70 electrons in a three-dimensional parabolic dot

N = 70 electrons have H = Σ½(pᵢ² + rᵢ²) + ΣV(rᵢⱼ) on ℝ³, in oscillator units, with V = 0.5/r for each of 2415 pair distances r. This is Hooke's atom with ω = 4 in atomic units. E is the ground-state energy.

Bounds are rounded outwards (lower ones down, upper ones up), and the constants in the Onsager bound in the safe direction. Gaps come from the printed numbers.

Filling shells gives 2 × 1.5 + 6 × 2.5 + 12 × 3.5 + 20 × 4.5 + 30 × 5.5 = 315 for V = 0, of which 313.5 is internal. Keeping fractions x of the internal kinetic energy and y of the trap leaves 313.5√(xy).

Tangent: convexity in r² gives 1/r ≥ 3/(2 × 3.85) − r²/(2 × 3.85³). Over 2415 pairs that uses 70 × 0.5/3.85³ = 0.61332 of the trap, so E ≥ 1.5 + 313.5√0.38668 + 1811.25/3.85, at least 666.90.

Pairs: give them 0.05 of the kinetic energy and 0.64 of the trap, as 0.1p²/70 + 0.64r²/140 + 0.5/r each. Its levels are certified to be at least 0.2020 if even and 0.2022 if odd, and the Young diagram [2³⁵] allows the most even pairs, (2415 − 1155)/2 = 630. So E ≥ 1.5 + 313.5√(0.95 × 0.36) + 630 × 0.2020 + 1785 × 0.2022 ≥ 673.02. Giving them everything, as Hall and Post do, yields 625.93.

Onsager: centre a countercharge 70 on the centre of mass, ρ = 0, filling a ball of radius 3.75. Its potential is at least 105(1 − ρ²/42.1875)/3.75, and its self-energy is 2940/3.75. Spreading each electron in a ball of radius 3.75/∛70 costs at most 0.9∛70/3.75. As field energy is positive, ΣV + 0.66371 × ½Σρᵢ² ≥ 0.5 × (1176.000 − 69.238) up to rounding, so E ≥ 1.5 + 313.5√0.33629 + 553.381, at least 736.68.

From above, take the closed-shell determinant at internal frequency Ω. By relative quanta q, with 1/r in units of √(Ω/2π):
q | pairs | ⟨1/r⟩ | product
0 | 13895/128 | 2 | 217.109
1 | 9135/16 | 4/3 | 761.250
2 | 7455/32 | 7/6 | 271.797
3 | 1365/2 | 1 | 682.500
4 | 12285/64 | 11/12 | 175.957
5 | 6615/16 | 5/6 | 344.531
6 | 2695/32 | 25/32 | 65.796
7 | 945/8 | 35/48 | 86.133
8 | 1575/128 | 133/192 | 8.524
The sum is 2613.597, so the energy is 1.5 + 156.75(Ω + 1/Ω) + 521.337√Ω, and Ω = 0.56 gives E ≤ 759.33.

Relative to the shift 759.33 − 315, the gaps are 21% for the tangent, 19% for pairs and 5.1% for Onsager, so 736.68 ≤ E ≤ 759.33.

For other N:
N | free | tangent point | tangent bound | radius | Onsager | Ω | upper
35 | 127.5 | 3.25 | 227.02 | 3.15 | 243.73 | 0.65 | 253.46
69 | 309.5 | 3.85 | 652.19 | 3.7 | 720.05 | 0.56 | 742.32
71 | 321.5 | 3.85 | 682.31 | 3.75 | 754.07 | 0.56 | 777.15
140 | 798 | 4.6 | 2010.01 | 4.5 | 2272.30 | 0.48 | 2326.34